Heat-bath dynamics of a solid-on-solid interface between two walls

Each site of an infinite chain has a height from 0 to 3. There may be no step of size 3. A configuration's weight has a factor 1/2 for each step of size 2. At rate 1 each site is redrawn given all the others. Bound the generator's gap Δ in equilibrium.

All bounds are rounded outwards (lower ones down, upper ones up). The percentage width comes from the printed bounds, as does the percentage after “at least”, which is rounded down.

Minus the generator is H = Σhᵢ, with projectors hᵢ = 1 − (conditional average over site i). In each context, with a dot for that site, the odds of 0:1:2:3 are
4:4:1:0 in 0·0
2:2:1:0 in 0·1 1·0
1:2:1:0 in 0·2 2·0
0:1:1:0 in 0·3 3·0
4:4:4:1 in 1·1
1:2:2:1 in 1·2 2·1
0:1:2:1 in 1·3 3·1
1:4:4:4 in 2·2
0:1:2:2 in 2·3 3·2
0:1:4:4 in 3·3
The moves connect all fillings of 2 or more sites, so only constants are invariant.

Path coupling gives Δ ≥ κ if a one-site difference between two copies always heals faster, by κ, than it spreads. The same update rule extends to forbidden configurations, so the copies may pass through those. The difference heals at rate 1, and spreads at the total variation by which it shifts a neighbour's law. When the site beyond is 0, 1, 2, 3, that is:
difference | either side | worst total
0/1 | 4/45, 12/65, 1/4, 1/4 | 1/2
0/2 | 7/36, 3/10, 19/52, 2/5 | 4/5
0/3 | 4/9, 11/20, 11/20, 4/9 | 11/10
1/2 | 3/20, 11/78, 11/78, 3/20 | 3/10
1/3 | 2/5, 19/52, 3/10, 7/36 | 4/5
2/3 | 1/4, 1/4, 12/65, 4/45 | 1/2
So κ = 1 − 11/10 = −1/10, which fails.

H² is H plus anticommutators, and only nearby ones can be negative. They obey {hᵢ,hⱼ} ≥ −c(hᵢ + hⱼ), with c the largest canonical correlation below 1 between the two sites, given the rest. The leading cases, one for each nonzero value:
context | joint weights | c²
0··0 | [[4,4,1,0], [4,4,2,0], [1,2,1,0], [0,0,0,0]] | 32400x² − 1009x + 4 = 0, x = 0.0265
0··1 | [[4,4,2,0], [4,4,4,1], [1,2,2,1], [0,0,0,0]] | 140400x² − 12884x + 55 = 0, x = 0.0873
0··2 | [[4,8,4,0], [4,8,8,4], [1,4,4,4], [0,0,0,0]] | 112320x² − 14812x + 65 = 0, x = 0.127
0··3 | [[0,2,2,0], [0,2,4,2], [0,1,2,2], [0,0,0,0]] | 1600x² − 224x + 1 = 0, x = (14 + 3√19)/200
1··1 | [[4,4,2,0], [4,4,4,1], [2,4,4,2], [0,1,2,1]] | 0.146
1··2 | [[2,4,2,0], [2,4,4,2], [1,4,4,4], [0,1,2,2]] | 0.161
So c ≤ 0.402: H² ≥ (1 − 2c)H gives Δ ≥ 0.196.

The transfer matrix on 0, 1, 2, 3 is [[2,2,1,0], [2,2,2,1], [1,2,2,2], [0,1,2,2]]/2. From (4x² − 4x − 1)(4x² − 12x − 1) = 0 its top eigenvalue is (3 + √10)/2, with eigenvector (1, 1.387, 1.387, 1). Unrounded, these give P(00) = 0.0555, P(01) = 0.0770, P(02) = 0.0385, P(10) = 0.0770, P(11) = 0.107, P(12) = 0.107, P(13) = 0.0385, P(20) = 0.0385, P(21) = 0.107, P(22) = 0.107, P(23) = 0.0770, P(31) = 0.0385, P(32) = 0.0770, P(33) = 0.0555, which add up to 1 before rounding.

Upper bounds. A test function Σₓe^(ikx)uₓ gives Δ ≤ f/S, its Dirichlet form over its variance, per site. Below, [w] is 1 where the string w occurs and 0 elsewhere. For u = [0] at k = 0, f sums probability × rate × |change|² over one direction of each move that contributes: 0(1→0)0 0.01801 × 4/9 × 1; 0(1→0)1 0.02498 × 2/5 × 1; 0(1→0)2 0.02498 × 1/4 × 1; 0(2→0)0 0.004502 × 4/9 × 1; 0(2→0)1 0.01249 × 2/5 × 1; 0(2→0)2 0.01249 × 1/4 × 1; 1(1→0)0 0.02498 × 2/5 × 1; 1(1→0)1 0.03466 × 4/13 × 1; 1(1→0)2 0.03466 × 1/6 × 1; 1(2→0)0 0.01249 × 2/5 × 1; 1(2→0)1 0.03466 × 4/13 × 1; 1(2→0)2 0.03466 × 1/6 × 1; 1(3→0)1 0.008665 × 4/13 × 1; 1(3→0)2 0.01733 × 1/6 × 1; 2(1→0)0 0.02498 × 1/4 × 1; 2(1→0)1 0.03466 × 1/6 × 1; 2(1→0)2 0.03466 × 1/13 × 1; 2(2→0)0 0.01249 × 1/4 × 1; 2(2→0)1 0.03466 × 1/6 × 1; 2(2→0)2 0.03466 × 1/13 × 1; 2(3→0)1 0.01733 × 1/6 × 1; 2(3→0)2 0.03466 × 1/13 × 1. S is the Fourier sum of the covariances at all distances, and both come from unrounded values. The best few distinct bounds from each length of string, with k the best multiple of π/2 or π/3 for each u:
u | mean | covariance at distance 0, 1, … | k | S | f | Δ ≤
height | 1.50 | 0.934, 0.365, 0.143 | 0 | 2.135 | 0.6781 | 0.318
[0] | 0.171 | 0.142, 0.0263, 0.0113 | 0 | 0.2312 | 0.1196 | 0.518
[0] − [2] | −0.158 | 0.475, 0.0603, 0.0282 | 0 | 0.6878 | 0.4168 | 0.606
[0] − [3] | 0 | 0.342, 0.111, 0.0450 | 0 | 0.7115 | 0.2614 | 0.368
[00] | 0.0555 | 0.0524, 0.0149, 0.00277 | 0 | 0.0917 | 0.0887 | 0.968
[01] | 0.0770 | 0.0710, −0.00593, 0.00218 | 0 | 0.0657 | 0.0754 | 1.15
Optimizing u on 2, 3, 4, 5 sites (10, 36, 128, 456 parameters, 2 s) gives Δ ≤ 0.317, 0.315, 0.315, 0.315 at k = 0.

Lower bounds. Let εₘ be the least nonzero level of m consecutive terms with the worst fixed boundary. Terms more than 1 apart commute, so their products are ≥ 0, and ‖h‖ ≤ 1. Squaring the block and adding its translates, as Knabe did, then gives Δ ≥ (mεₘ − 1)/(m − 1). Gosset and Mozgunov's weights j(m + 1 − j) on the terms give (25/21)(ε₄ − 1/5) at m = 4. A semidefinite program also finds a γ for which H² − γH splits into positive m-term pieces and positive distant products, so Δ ≥ γ.
m | largest matrix | εₘ ≥ | that boundary | Knabe | Gosset–Mozgunov | unknowns in the program | γ | seconds
2 | 14 | 0.5986 | 1…2 | 0.1972 | 0.1972 | 56 | 0.221 | 0.1
3 | 50 | 0.4784 | 1…2 | 0.2176 | 0.247 | 932 | 0.300 | 1
4 | 178 | 0.4222 | 1…2 | 0.2296 | 0.264 | – | not run | 0.2

So 0.300 ≤ Δ ≤ 0.315, a width of 4.8% of the upper bound. The level ε₄ exceeds Δ by at least 34%.